Quantum bond vibrations in a C₁₄H₁₂ skeleton with two six-membered rings

In a Su–Schrieffer–Heeger model without Coulomb terms, 14 π electrons in all, each of spin ½, move on 14 carbon atoms, bonded along 1–2–3–4–5–6–7–8–3, 5–12–11–10–9–6, 11–13–14. The one-electron matrix h has −t on each of the 15 bonds, and each t is the coordinate of its own untruncated oscillator, with the potential (t − 1)²/κ and the quantum ω. In units of an unstrained bond's hopping, κ = 0.8 and ω = 0.1. Enclose the ground energy E, counted from the free oscillators' zero-point energy.

Bounds are rounded outwards (lower ones down, upper ones up), and both terms of a bond's energy are rounded so as to lower it. The tables' gaps come from the printed numbers.

At t = 1, det(x + h) = (x − 1)(x + 1)(x⁴ − 4x² + 1)(x⁸ − 10x⁶ + 30x⁴ − 32x² + 9). The occupied Hückel levels are −2.373, −1.932, −1.545, −1.244, −1.000, −0.657, −0.518, which before rounding give −18.539. A Lewis structure that doubles 1–2, 3–4, 5–12, 6–9, 7–8, 10–11, 13–14, at t = 1.8, gives E ≤ −7·2.8 = −19.6.

At any geometry the electrons' energy is at least −tr|X|, with X = h − μ, and tr|X| ≤ tr(A + XA⁻¹X)/2 for every matrix A > 0. That is quadratic in the t's, so H lies above a set of softened harmonic oscillators. For μ = 0 and a diagonal A, each atom adds −A/2. A bond gains −ct², with c the mean of 1/A on its two atoms, and its ground energy is −c/(1 − κc) + (ω/2)(√(1 − κc) − 1).
A = 2.3, as in McClelland's bound, gives E ≥ −14·1.15 − 15(0.6667 + 0.0097) = −26.246. Better, take A = 1.7 on the two atoms with one bond, 2.2 on the eight atoms with two bonds and 2.6 on the four atoms with three bonds:
two bonds of type 1–2: c = 195/374, 1 − κc = 109/187, energy −0.8945 − 0.0119
two bonds of type 2–2: c = 5/11, 1 − κc = 7/11, energy −0.7143 − 0.0102
ten bonds of type 2–3: c = 60/143, 1 − κc = 95/143, energy −0.6316 − 0.0093
one bond of type 3–3: c = 5/13, 1 − κc = 9/13, energy −0.5556 − 0.0084
So E ≥ −(2·1.7 + 8·2.2 + 4·2.6)/2 − 2·0.9064 − 2·0.7245 − 10·0.6409 − 1·0.564 = −25.9348.

From above, relaxing the bonds to t = 1 + κp, with p the bond order, moves the levels to −3.47, −2.84, −2.28, −1.86, −1.69, −1.12, −0.92, at an elastic cost of 4.943. From the unrounded levels, that determinant gives E ≤ −23.434, and mixing in states with one phonon and one electron–hole pair gives E ≤ −23.481 (30 ms). The unrounded levels' HOMO–LUMO gap goes from 1.035 to 1.846. The tables give upper minus lower bound relative to the upper bound's gain over Hückel, here 4.942. The choice A = |X|, with μ at the Fermi level, makes the inequality exact at one geometry. At the relaxed one its diagonal is 1.65, 2.07, 2.29, 1.89, 2.33, 2.29, 1.98, 1.99, 1.98, 1.99, 2.29, 1.89, 2.07, 1.65. The first two rows are worked above, and each later bound is a separate certificate with a full matrix A.
A | E ≥ | gap
a number | −26.246 | 56%
by number of bonds | −25.9348 | 50%
|X| with every t ≈ 1.49 | −24.049 | 11%
|X| at the relaxed geometry | −23.639 | 3.2%
optimized (30 ms) | −23.638 | 3.2%

At the relaxed geometry the comparison potential touches the true one and is convex, so for classical nuclei that geometry is the global minimum (to 10⁻⁶ in energy). The optimized A leaves frequencies of 0.64, 0.66, 0.66, 0.67, 0.67, 0.70, 0.71, 0.73, 0.74, 0.76, 0.77, 0.80, 0.81, 0.82, 0.83 times ω. Against the determinant it loses 0.204, 0.80% of that in the potential's minimum and 99.20% in zero-point energy, while the phonon admixture gains 0.047. Uncertified:
bonds | Hückel p | relaxed t | mean t in the lower bound
1–2, 13–14 | 0.91 | 1.75 | 1.75
2–3, 11–13 | 0.41 | 1.27 | 1.27
3–4, 11–12 | 0.66 | 1.57 | 1.56
3–8, 6–7, 6–9, 10–11 | 0.55 | 1.43 | 1.42
4–5, 5–12 | 0.56 | 1.43 | 1.43
5–6 | 0.51 | 1.43 | 1.43
7–8, 9–10 | 0.74 | 1.61 | 1.60

one change | range of relaxed t | E ≥, relaxed A | E ≥, optimized A | E ≤ | gap
ω = 0.03 | as above | −23.496 | −23.496 | −23.449 | 0.96%
ω = 0.3 | as above | −24.047 | −24.033 | −23.564 | 9.3%
ω = 0.5 | as above | −24.456 | −24.418 | −23.637 | 15%
ω = 1 | as above | −25.476 | −25.338 | −23.785 | 30%
κ = 0.1 | 1.04 to 1.09 | −19.179 | −19.179 | −19.153 | 4.2%
κ = 0.2 | 1.08 to 1.18 | −19.818 | −19.817 | −19.769 | 3.9%
κ = 0.3 | 1.11 to 1.28 | −20.455 | −20.455 | −20.385 | 3.8%
κ = 1.2 | 1.36 to 2.14 | −26.189 | −26.186 | −25.975 | 2.8%
κ = 1.5 | 1.42 to 2.44 | −28.105 | −28.102 | −27.856 | 2.6%